Bounds on the magnetization curve of the spin-1/2 Heisenberg antiferromagnet on the anisotropic honeycomb lattice, J = (1/4, 1)

Spins 1/2 sit on the infinite anisotropic honeycomb lattice. Its 2D cell has two sites (A1, A2), and A2(−1,0) is A2 shifted by (−1,0) cells. Each cell's three bonds form two symmetry classes:
class 1, J₁ = 1/4: A1–A2, A1–A2(−1,0) (making chains)
class 2, J₂ = 1: A1–A2(0,−1) (making dimers)
H = Σ J Sᵢ·Sⱼ − h Σ Sᶻᵢ counts each bond once, with ħ = 1. Bound the ground-state energy per site e at every h ≥ 0, and the field h* at which all spins become polarized.

Decimal bounds and ranges are rounded outwards (lower ends down, upper ends up). Gaps come from the rounded bounds.

Let c₁, c₂ be the mean of ⟨S·S⟩ over each class, and m that of ⟨Sᶻ⟩. Then e = (1/4)c₁ + (1/2)c₂ − hm. A piece with total spin T has Tᶻ ≤ T, so any rising line under its levels, plotted against T, is an operator inequality in Tᶻ. Averaged over the piece's symmetry copies, it holds for these means in any state. S₁, S₂, … are a piece's spins as listed, and a sum of spins shares its letter with its quantum number.

The bond A1–A2 has levels −3/4, 1/4 at T = 0, 1, so c₁ ≥ max[−3/4, 2m − 3/4].
The bond A1–A2(0,−1) likewise gives c₂ ≥ max[−3/4, 2m − 3/4].
(a) On the three-arm star {A1, A2, A2(−1,0), A2(0,−1)}, K = S₂+S₃+S₄ and T = S₁+K give S₁·K = (1/2)T(T+1) − (1/2)K(K+1) − 3/8. Its lowest level for each T is −3/4, −5/4, 3/4 at T = 0, 1, 2, and Tᶻ averages to 4m. So
  2c₁ + c₂ ≥ max[−5/4, 8m − 13/4].

Minimizing e under these, with c₁ ≤ 1/4, c₂ ≤ 1/4 and |m| ≤ 1/2, gives a broken line:
h | optimal c₁, c₂ | optimal m | e ≥
0 to 3/4 | −1/4, −3/4 | 0 | −7/16
3/4 to 3/2 | −5/12, −5/12 | 1/6 | −5/16 − (1/6)h
above 3/2 | 1/4, 1/4 | 1/2 | 3/16 − (1/2)h
As e is concave in h, and its slope is at least −1/2, only the corners need proof, each by a positive combination of the inequalities:
  h = 0: e = (3/8)c₂ + (1/8)(2c₁ + c₂) ≥ −9/32 − 5/32 = −7/16
  h = 3/4: e = (3/8)(c₂ − 2m) + (1/8)(2c₁ + c₂) ≥ −9/32 − 5/32 = −7/16
  h = 3/2: e = (1/4)(c₁ − 2m) + (1/2)(c₂ − 2m) ≥ −3/16 − 3/8 = −9/16

Trial states give upper bounds. In the cone state the spins have azimuth 0° at A1, 180° at A2 in every cell, and one polar angle θ. So e ≤ −(3/16) sin²θ + (3/16) cos²θ − (1/2)h cos θ, which is least at cos θ = (2/3)h, up to 1.
State 1 has each class-2 bond at its lowest level with T = Tᶻ = 0: c₁ = 0, c₂ = −3/4 and m = 0, so e ≤ −3/8.
State 2 has all spins up: c₁ = 1/4, c₂ = 1/4 and m = 1/2, so e ≤ 3/16 − (1/2)h.

The pieces are added one at a time below. Gaps are relative to 0.375, the size of the trial energy at h = 0. The last column is what the inequalities allow once e is at most the trial energy, before that is rounded.
h | e ≥ from bonds | with (a) | e ≤ | gap | m over its saturated value
0 | −0.563 | −0.438 | −0.375 (state 1) | 17% | ≤ 0.17
0.25 | −0.563 | −0.438 | −0.375 (state 1) | 17% | ≤ 0.25
0.5 | −0.563 | −0.438 | −0.375 (state 1) | 17% | ≤ 0.38
0.75 | −0.563 | −0.438 | −0.375 (state 1) | 17% | ≤ 0.50
1 | −0.563 | −0.480 | −0.375 (state 1) | 28% | ≤ 0.75
1.25 | −0.563 | −0.521 | −0.447 (cone) | 20% | 0.04 to 0.92

Above h = 3/2 the lower bound equals the polarized state's energy, so h* ≤ 3/2 = 1.5. The cone is lower than that state up to h = 3/2. So h* = 3/2 exactly.